Bounds on ⟨1/r₂⟩ and ⟨1/r₁₂⟩ in the lowest P° state of charges −2, −1, +6 with masses 4, 1, ∞

Particles 1, 2 and 3 have charges −2, −1, +6 and masses 4, 1, ∞, and move in continuous space. With ħ = 1,
H = p₁²/8 + p₂²/2 − 12/r₁ − 6/r₂ + 2/r₁₂,
where r₁ and r₂ are measured from particle 3.
The P° sector has L = 1 and odd parity. Enclose ⟨1/r₂⟩ and ⟨1/r₁₂⟩ in the lowest P° state of the exact problem.

Bounds and intervals are rounded outwards (lower ends down, upper ends up). Percentages come from the printed bounds.

Let E(h) be the sector's lowest level for H + hO. The exact state of H is a trial function for it, so E(h) ≤ E(0) + h⟨O⟩, and for h > 0
(E(h) − E(0))/h ≤ ⟨O⟩ ≤ (E(0) − E(−h))/h.
Both sides need lower bounds on E(±h), but only an upper bound on E(0), which Rayleigh–Ritz gives. The lower bounds are Temple's E ≥ ⟨H⟩ − σ²/(ρ − ⟨H⟩), with σ² the variance of Lehmann's optimal function. The number ρ bounds the second level of H ± hO from below. It comes from a comparison atom with a fixed centre, by Bazley's projection, which replaces 1/r₁₂ by the inverse of the matrix of r₁₂ on a few hydrogenic states. If each energy is enclosed to within δ, then for small h the interval's width is about |E″|h + 2δ/h, and the two errors balance at h = √(2δ/|E″|).

O = 1/r₂ in the P° state. The functions are
ψ = [w₂P(Ω) + w₁P(Ω − 2)] exp(−48r₁ − 3.4r₂) + [w₂P(Ω − 1) + w₁P(Ω − 2)] exp(−48r₁ − 8r₂) + [w₂P(Ω − 2) + w₁P(Ω − 3)] exp(−48r₁ − 19r₂),
where wⱼ = xⱼ + iyⱼ, and each P(n) is any polynomial of degree n in r₁, r₂, r₁₂ (absent for n < 0).
h | ⟨O⟩ at Ω = 2 (17 terms, 0.1 s) | ⟨O⟩ at Ω = 3 (43 terms, 0.4 s) | ⟨O⟩ at Ω = 5 (161 terms, 8 s)
0.2 | [0.84, 1.12] | [0.967, 1.031] | [0.975, 1.026]
0.06 | [0.63, 1.33] | [0.970, 1.028] | [0.992, 1.008]
0.02 | [−0.1, 2.1] | [0.93, 1.07] | [0.9972, 1.0029]
0.006 | [−2.4, 4.4] | [0.79, 1.21] | [0.9983, 1.0019]
0.002 | [−10, 12] | [0.3, 1.7] | [0.9967, 1.0034]
0.0006 | [−33, 35] | [−1.2, 3.2] | [0.989, 1.011]
At h = −0.006, H + hO = 0.125p₁² + 0.5p₂² − 12/r₁ − 6.006/r₂ + 2/r₁₂. Without the repulsion its second level is 1s3p at −290.004, and projecting on 8 states gives −288.925, which rounds down to ρ = −288.93. The last column's entry at h = 0.006 comes from E(−0.006) ≥ −290.006075785, E(0) ≤ −290.000064768 and E(0.006) ≥ −289.994074962, and the others likewise from bounds that aren't shown. The Ritz functions themselves give ⟨O⟩ = 1.0193, 1.0017 and 1.0001, uncertified. Second differences of Ritz values give |E″| ≈ 0.25, so the balance predicts h ≈ 0.10 at Ω = 3 (δ = 0.0013) and h ≈ 0.0070 at Ω = 5 (δ = 6.2e-6), and is quoted only where it fits the table.

O = 1/r₁₂ in the P° state.
h | ⟨O⟩ at Ω = 2 (17 terms, 0.1 s) | ⟨O⟩ at Ω = 3 (43 terms, 0.4 s) | ⟨O⟩ at Ω = 5 (161 terms, 9 s)
0.2 | [0.84, 1.11] | [0.967, 1.031] | [0.974, 1.026]
0.06 | [0.62, 1.33] | [0.970, 1.028] | [0.992, 1.008]
0.02 | [−0.1, 2.0] | [0.93, 1.07] | [0.9971, 1.0029]
0.006 | [−2.4, 4.4] | [0.79, 1.21] | [0.9982, 1.0018]
0.002 | [−10, 12] | [0.3, 1.7] | [0.9966, 1.0034]
0.0006 | [−33, 35] | [−1.2, 3.2] | [0.989, 1.011]
At h = −0.006, H + hO = 0.125p₁² + 0.5p₂² − 12/r₁ − 6/r₂ + 1.994/r₁₂. Without the repulsion its second level is 1s3p at −290.000, and projecting on 8 states gives −288.925, which rounds down to ρ = −288.93. The last column's entry at h = 0.006 comes from E(−0.006) ≥ −290.0060755, E(0) ≤ −290.0000647 and E(0.006) ≥ −289.9940754, and the others likewise from bounds that aren't shown. The Ritz functions themselves give ⟨O⟩ = 1.0193, 1.0016 and 1.0000, uncertified. Second differences of Ritz values give |E″| ≈ 0.25, so the balance predicts h ≈ 0.10 at Ω = 3 (δ = 0.0013) and h ≈ 0.0070 at Ω = 5 (δ = 6.2e-6), and is quoted only where it fits the table.

What follows, from the best two ends in each table.
0.9983 ≤ ⟨1/r₂⟩ ≤ 1.0019, a width of 0.36% of its midpoint. By Jensen's inequality ⟨r₂⟩ ≥ 0.998.
0.9982 ≤ ⟨1/r₁₂⟩ ≤ 1.0018, a width of 0.36% of its midpoint. By Jensen's inequality ⟨r₁₂⟩ ≥ 0.998.